Blume–Emery–Griffiths model on the centred rectangular lattice, with J₁, J₂, J₄, K₁, h and D

The infinite centred rectangular lattice consists of the integer points (x, y) with x + y even, with metric R² = x² + 2y². Each site has a spin S = 0 or ±1, and H = Σ J SᵢSⱼ + Σ K Sᵢ²Sⱼ² + Σ D Sᵢ² − Σ h Sᵢ, counting each pair once, with couplings labelled by symmetry class.

class | R² | example | pairs per site
1 | 3 | (0,0) to (1,1) | 2
2 | 4 | (0,0) to (2,0) | 1
4 | 11 | (0,0) to (3,1) | 2

Bound the ground-state energy per site, E₀, for (J₁, J₂, J₄, K₁, h, D) = (−3, 1, 1, −1, 1, 2), (3, 2, −2, 2, 14, 4), (4, 1, −1, 4, 1, 1), (4, 2, 1, 4, 8, 5), (4, 2, 2, 2, 34, −1), (4, −1, −1, 1, 3, 3) and (3, −2, −3, 2, 1, −1).

With spatial averages M = ⟨S⟩, Q = ⟨S²⟩, C = ⟨SᵢSⱼ⟩ and X = ⟨Sᵢ²Sⱼ²⟩, the energy per site is E = 2J₁C₁ + J₂C₂ + 2J₄C₄ + 2K₁X₁ − hM + DQ. An inequality that holds in every state of a small cluster can be averaged over all the cluster's symmetry images. That makes it a linear constraint on these moments in any configuration, periodic or not. Below, a, b, c, … are the values on a cluster's sites, in order, and brackets give the classes of their pairs. Each step adds a constraint that the last optimum violates, and minimizes E again. The steps were picked from a wider search, with the final certificate known.

For (−3, 1, 1, −1, 1, 2), E = −M + 2Q − 6C₁ + C₂ + 2C₄ − 2X₁. Term by term, E ≥ −12 at the moments (M, Q, C₁, C₂, C₄, X₁) = (1, 0, 1, −1, −1, 1).
On the site a (0,0), the integer N = a has ⟨N⟩ = M and ⟨N²⟩ = Q, so N(N−1) ≥ 0 gives L₁ = −M + Q ≥ 0. It was −1 at the last optimum; now linear programming gives E ≥ −11 at (0, 0, 1, −1, −1, 1).
On (0,0), (3,1) [in class 4], (a+b)(a+b−1) ≥ 0 gives L₂ = −M + Q + C₄ ≥ 0. It was −1; now E ≥ −10 at (−1, 0, 1, −1, −1, 1).
On the sites of L₂, (a+b)(a+b+1) ≥ 0 gives L₃ = M + Q + C₄ ≥ 0. It was −2; now E ≥ −9 at (0, 0, 1, −1, 0, 1).
On the triangle a (0,0), b (2,0), c (1,1) [ac, bc in class 1; ab in 2], a² + b² + 2c² + 2ab − 2ac − 2bc − a²c² − b²c² ≥ 0 in all 3³ states, so L₄ = 2Q − 2C₁ + C₂ − X₁ ≥ 0. It was −4; now E ≥ −7 at (0, 1, 1, 1, −1, 1).
On (−2,0), (0,0), (1,1) [bc in 1; ab in 2; ac in 4], b² + c² − ab + ac − bc − b²c² ≥ 0 in all 3³ states, so L₅ = 2Q − C₁ − C₂ + C₄ − X₁ ≥ 0. It was −2; now E ≥ −6 at (0, 1, 1, 0, −1, 0).
On (0,0), (1,1) [in class 1], −a² − b² + a²b² ≥ −1 in all 3² states, so L₆ = 1 − 2Q + X₁ ≥ 0. It was −1; now E ≥ −14/3 at (1, 1, 2/3, 1/3, 0, 1).
On the sites of L₂, −a − b + ab ≥ −1 in all 3² states, so L₇ = 1 − 2M + C₄ ≥ 0. It was −1; now E ≥ −13/3 at (0, 1, 1/3, −1/3, −1, 1).
The certificate is E + 13/3 = (1/3)L₂ + (7/3)L₄ + (4/3)L₅ + (5/3)L₆ + (1/3)L₇ + (7/3)(1 − Q), in which no term is negative. From above, a search of periodic cells suggests S = −1 where x ≡ 0, 1, 2 mod 6; otherwise S = +1 (6-site cell). Per cell SᵢSⱼ sums to 4 over 12, −2 over 6 and −12 over 12 pairs, which matches the optimum, so E₀ = −13/3.
Relative to the ordering energy (a uniformly random configuration’s energy minus this one’s), 4/9 + 13/3 = 43/9, the gap went 160%, 140%, 119%, 98%, 56%, 35%, 7.0%, 0, and dropping one constraint reopens it to 98% (L₄), 56% (L₅), 35% (L₆) or 7.0% (L₇). Dropping just L₂ costs nothing. For general couplings the multipliers are (4J₁ + 4J₂ + 12J₄ − 3h)/3 on L₂, (J₂ − 2J₁)/3 on L₄, (−2J₁ − 2J₂)/3 on L₅, (6K₁ − 4J₁ − J₂)/3 on L₆, (3h − 2J₁ − 2J₂ − 6J₄)/3 on L₇ and (4J₁ + 4J₂ + 12J₄ − 12K₁ − 3h − 3D)/3 on (1 − Q). Varying h alone, the proof holds for 2/3 ≤ h ≤ 4/3. Above 4/3 the structure is beaten by S = +1 everywhere, with moments (1, 1, 1, 1, 1, 1).

For (3, 2, −2, 2, 14, 4), E = −14M + 4Q + 6C₁ + 2C₂ − 4C₄ + 4X₁. With L₁ to L₇, E ≥ −18 at (1, 1, −1, −1, 1, 1).
On the sites of L₆, (a+b−1)(a+b−2) ≥ 0 gives L₈ = 1 − 3M + Q + C₁ ≥ 0. It was −2; now E ≥ −37/3 at (1/6, 1/2, −1, −1, 1, 0).
On the sites of L₆, (a+b)(a+b−1) ≥ 0 gives L₉ = −M + Q + C₁ ≥ 0. It was −2/3; now E ≥ −11 at (1/2, 1/2, 0, −1, 1, 0).
On (0,0), (2,0) [in class 2], (a+b−1)(a+b−2) ≥ 0 gives L₁₀ = 1 − 3M + Q + C₂ ≥ 0. It was −1; now E ≥ −9 at (1/2, 1/2, 0, 0, 1, 0).
On the sites of L₂, (a−b)(a−b−1) ≥ 0 gives L₁₁ = Q − C₄ ≥ 0. It was −1/2; now E ≥ −7 at (1/2, 1/2, 0, 0, 1/2, 0).
On the sites of L₄, (a+b+c−1)(a+b+c−2) ≥ 0 gives L₁₂ = 2 − 9M + 3Q + 4C₁ + 2C₂ ≥ 0. It was −1; now E ≥ −6 at (1/2, 1/2, 0, 1/2, 1/2, 0).
On the sites of L₅, (b+c−a)(b+c−a−1) ≥ 0 gives L₁₃ = −M + 3Q + 2C₁ − 2C₂ − 2C₄ ≥ 0. It was −1; now E ≥ −17/3 at (1/2, 1/2, 1/6, 1/6, 1/2, 0).
On the sites of L₄, −a − b − c² + ab + a²c² + b²c² ≥ −1 in all 3³ states, so L₁₄ = 1 − 2M − Q + C₂ + 2X₁ ≥ 0. It was −1/3; now E ≥ −16/3 at (2/3, 2/3, 1/3, 1/3, 2/3, 1/3).
The certificate is E + 16/3 = (5/6)L₁ + 2L₆ + (8/3)L₁₁ + (7/6)L₁₂ + (2/3)L₁₃ + L₁₄. Take S = 0 where x ≡ 0 mod 3; otherwise S = +1 (3-site cell). Per cell SᵢSⱼ sums to 2 over 6, 1 over 3 and 4 over 6 pairs, which matches the optimum, so E₀ = −16/3.
Relative to the ordering energy, 40/9 + 16/3 = 88/9, the gap went 130%, 72%, 58%, 38%, 17%, 6.8%, 3.4%, 0, and dropping one constraint reopens it to 6.8% (L₆), 6.8% (L₁₁), 17% (L₁₂), 6.8% (L₁₃) or 3.4% (L₁₄). Dropping just L₁ costs nothing. The simpler choice of S = +1 where x ≡ 0 mod 2; otherwise S = 0 (2-site cell) has moments (1/2, 1/2, 0, 1/2, 0, 0), so the certificate's nonzero term is L₁₁ = 1/2, and it lies (8/3)·(1/2) = 4/3 above the lower bound.

For (4, 1, −1, 4, 1, 1), E = −M + Q + 8C₁ + C₂ − 2C₄ + 8X₁. With L₁ to L₁₄, E ≥ −9 at (−1/2, 1/2, −1, −1, 1/2, 0).
On the sites of L₆, ab + a²b² ≥ 0 in all 3² states, so L₁₅ = C₁ + X₁ ≥ 0. It was −1; now E ≥ −17/9 at (−1/9, 1, −1, −1, 1, 1).
On the sites of L₄, (a+b+c)(a+b+c−1) ≥ 0 gives L₁₆ = −3M + 3Q + 4C₁ + 2C₂ ≥ 0. It was −8/3; now E ≥ −25/19 at (−4/19, 10/19, −1/19, −1, 10/19, 1/19).
On the sites of L₁₀, (a+b)(a+b−1) ≥ 0 gives L₁₇ = −M + Q + C₂ ≥ 0. It was −5/19; now E ≥ −5/4 at (−3/8, 5/8, −1/4, −1, 5/8, 1/4).
On the sites of L₅, 2a² + 2ab − 2ac − bc + b²c² ≥ 0 in all 3³ states, so L₁₈ = 2Q − C₁ + 2C₂ − 2C₄ + X₁ ≥ 0. It was −3/2; now E ≥ −1 at (2/7, 4/7, −1/7, −1/7, 4/7, 1/7).
The certificate is E + 1 = L₆ + (5/3)L₁₁ + (41/6)L₁₅ + (1/3)L₁₆ + (1/6)L₁₈. Take S = −1 where x ≡ 0 mod 3; S = +1 for 1; otherwise S = 0 (3-site cell). Per cell SᵢSⱼ sums to −2 over 6, −1 over 3 and 4 over 6 pairs, and the moments are (0, 2/3, −1/3, −1/3, 2/3, 1/3), so E₀ = −1.
Relative to the ordering energy, 38/9 + 1 = 47/9, the gap went 153%, 17%, 6.0%, 4.8%, 0, and dropping one constraint reopens it to 11% (L₆), 7.4% (L₁₁), 129% (L₁₅), 17% (L₁₆) or 4.8% (L₁₈). The simpler choice of S = 0 everywhere has moments (0, 0, 0, 0, 0, 0), so the certificate's nonzero term is L₆ = 1, and it lies 1 above the lower bound.

For (4, 2, 1, 4, 8, 5), E = −8M + 5Q + 8C₁ + 2C₂ + 2C₄ + 8X₁. With L₁ to L₁₈, E ≥ −1 at (1/3, 1/3, 0, 0, 0, 0).
On the parallelogram a (0,0), b (2,0), c (−1,1), d (1,1) [ac, ad, bd in 1; ab, cd in 2; bc in 4], N = a+b+c+d has ⟨N⟩ = 4M and ⟨N²⟩ = 4Q + 6C₁ + 4C₂ + 2C₄, so (N−1)(N−2) ≥ 0 gives L₁₉ = 1 − 6M + 2Q + 3C₁ + 2C₂ + C₄ ≥ 0. It was −1/3; now E ≥ −3/4 at (1/4, 1/4, 0, 0, 0, 0).
The certificate is E + 3/4 = (7/4)L₁ + (5/4)L₂ + (23/4)L₁₅ + (1/2)L₁₇ + (3/4)L₁₉ + (9/4)X₁. Take S = +1 at (0,0); otherwise S = 0, with periods (2,2), (2,−2) (4-site cell). Per cell SᵢSⱼ sums to 0 over 8, 0 over 4 and 0 over 8 pairs, which matches the optimum, so E₀ = −3/4.
Relative to the ordering energy, 62/9 + 3/4 = 275/36, the gap went 3.3%, 0, and dropping one constraint reopens it to 5.5% (L₂), 16% (L₁₅) or 3.3% (L₁₉). Dropping just L₁ or L₁₇ costs nothing. For general couplings the multipliers are (h + 3D − 4J₂ − 8J₄)/4 on L₁, (8J₄ − h + D)/4 on L₂, (8J₁ − 3h + 3D)/4 on L₁₅, (2J₂ − h + D)/2 on L₁₇, (h − D)/4 on L₁₉ and (8K₁ + 3h − 8J₁ − 3D)/4 on X₁. Varying h alone, the proof holds for 5 ≤ h ≤ 9. Below 5 the structure is beaten by S = 0 everywhere, with moments (0, 0, 0, 0, 0, 0). Above 9 it is beaten by S = +1 where x ≡ 0 mod 2; otherwise S = 0 (2-site cell), with moments (1/2, 1/2, 0, 1/2, 0, 0).

For (4, 2, 2, 2, 34, −1), E = −34M − Q + 8C₁ + 2C₂ + 4C₄ + 4X₁. With L₁ to L₁₉, E ≥ −161/9 at (7/9, 1, 1/3, 1/3, 5/9, 1).
On the sites of L₆, −a − b + a² + b² + ab − a²b² ≥ 0 in all 3² states, so L₂₀ = −2M + 2Q + C₁ − X₁ ≥ 0. It was −2/9; now E ≥ −52/3 at (2/3, 2/3, 1/3, 1/3, 1/3, 1/3).
On the sites of L₁₉, N = a+b+c+d has ⟨N⟩ = 4M and ⟨N²⟩ = 4Q + 6C₁ + 4C₂ + 2C₄, so (N−2)(N−3) ≥ 0 gives L₂₁ = 3 − 10M + 2Q + 3C₁ + 2C₂ + C₄ ≥ 0. It was −1/3; now E ≥ −69/4 at (3/4, 3/4, 1/2, 1/2, 1/2, 1/2).
The certificate is E + 69/4 = (25/4)L₆ + (15/4)L₇ + 5L₈ + (3/2)L₁₀ + (9/4)L₂₀ + (1/4)L₂₁. Take S = 0 at (0,0); otherwise S = +1, with periods (2,2), (2,−2) (4-site cell). Per cell SᵢSⱼ sums to 4 over 8, 2 over 4 and 4 over 8 pairs, which matches the optimum, so E₀ = −69/4.
Relative to the ordering energy, 10/9 + 69/4 = 661/36, the gap went 3.5%, 0.45%, 0, and dropping one constraint reopens it to 14% (L₆), 6.8% (L₇), 2.0% (L₁₀), 1.8% (L₂₀) or 0.45% (L₂₁). Dropping just L₈ costs nothing. As X₁ = 1/2 − (5/2)L₆ − (1/2)L₇ + 2L₈ − L₁₀ − (7/2)L₂₀ + (1/2)L₂₁, any configuration within ε of E₀ has 1/2 − (14/9)ε ≤ X₁ ≤ 1/2 + 2ε.

For (4, −1, −1, 1, 3, 3), E = −3M + 3Q + 8C₁ − C₂ − 2C₄ + 2X₁. With L₁ to L₂₁, E ≥ −7/2 at (0, 1, −1, 1/2, 0, 1).
On the sites of L₅, b² + c² − ab − ac + bc − b²c² ≥ 0 in all 3³ states, so L₂₂ = 2Q + C₁ − C₂ − C₄ − X₁ ≥ 0. It was −1/2; now E ≥ −5/2 at (0, 1, −1, 1/2, −1/2, 1).
On the sites of L₄, a² + b² + 2c² + 2ab + 2ac + 2bc − a²c² − b²c² ≥ 0 in all 3³ states, so L₂₃ = 2Q + 2C₁ + C₂ − X₁ ≥ 0. It was −1/2; now E ≥ −7/3 at (1/6, 5/6, −2/3, 1/3, 0, 2/3).
On the parallelogram a (0,0), b (2,0), c (−1,1), d (1,1) [ac, ad, bd in 1; bc in 4], −2a − b − c − 2d + 2ac + 2ad − bc + 2bd + 2a²d² ≥ −3 in all 3⁴ states, so L₂₄ = 3 − 6M + 6C₁ − C₄ + 2X₁ ≥ 0. It was −2/3; now E ≥ −2 at (1/12, 3/4, −1/2, 0, 1/2, 1/2).
The certificate is E + 2 = (1/2)L₆ + (5/2)L₁₅ + (3/2)L₂₂ + (1/2)L₂₃ + (1/2)L₂₄. Take S = −1 where x ≡ 0 mod 2; otherwise S = +1 (2-site cell). Per cell SᵢSⱼ sums to −4 over 4, 2 over 2 and −4 over 4 pairs, and the moments are (0, 1, −1, 1, −1, 1), so E₀ = −2.
Relative to the ordering energy, 26/9 + 2 = 44/9, the gap went 31%, 10%, 6.8%, 0, and dropping one constraint reopens it to 4.1% (L₆), 29% (L₁₅), 17% (L₂₂), 6.8% (L₂₃) or 6.8% (L₂₄). The simpler choice of S = 0 everywhere has moments (0, 0, 0, 0, 0, 0), so the certificate's nonzero terms are L₆ = 1 and L₂₄ = 3, and it lies (1/2)·1 + (1/2)·3 = 2 above the lower bound.

For (3, −2, −3, 2, 1, −1), E = −M − Q + 6C₁ − 2C₂ − 6C₄ + 4X₁. With L₁ to L₂₄, E ≥ −118/21 at (1/21, 5/7, −3/7, −1/7, 5/7, 3/7).
On the sites of L₅, (b+2c−2a)(b+2c−2a−1) ≥ 0 gives L₂₅ = −M + 9Q + 4C₁ − 4C₂ − 8C₄ ≥ 0. It was −10/21; now E ≥ −127/24 at (1/16, 35/48, −11/24, −1/12, 5/8, 11/24).
On the sites of L₅, a² + c² − ab − 2ac + bc ≥ 0 in all 3³ states, so L₂₆ = 2Q + C₁ − C₂ − 2C₄ ≥ 0. It was −1/6; now E ≥ −29/6 at (1/12, 3/4, −1/2, 0, 1/2, 1/2).
On a cluster of 8 sites, optimized weights (not listed), checked on all 3⁸ states, give L₂₇ = 5 − 8M + 11C₁ − 2C₂ − 5C₄ + 6X₁ ≥ 0. It was −2/3; now E ≥ −19/4 at (1/24, 17/24, −5/12, −1/6, 7/12, 5/12).
The certificate is E + 19/4 = (33/8)L₆ + (1/16)L₁₅ + (15/16)L₂₃ + (43/16)L₂₆ + (1/8)L₂₇. Take S = 0 where x ≡ 0, 4 mod 8; S = −1 for 1, 3, 6; otherwise S = +1 (8-site cell). Per cell SᵢSⱼ sums to −8 over 16, 0 over 8 and 8 over 16 pairs, and the moments are (0, 3/4, −1/2, 0, 1/2, 1/2), so E₀ = −19/4.
Relative to the ordering energy, 10/9 + 19/4 = 211/36, the gap went 15%, 9.2%, 1.4%, 0, and dropping one constraint reopens it to 38% (L₆), 0.65% (L₁₅), 21% (L₂₃), 8.7% (L₂₆) or 1.4% (L₂₇). The simpler choice of S = −1 where x ≡ 0 mod 3; otherwise S = +1 (3-site cell) has moments (1/3, 1, −1/3, −1/3, 1, 1), so the certificate's nonzero terms are L₁₅ = 2/3 and L₂₇ = 1/3, and it lies (1/16)·(2/3) + (1/8)·(1/3) = 1/12 above the lower bound.

The searches whose results were kept took 1 s.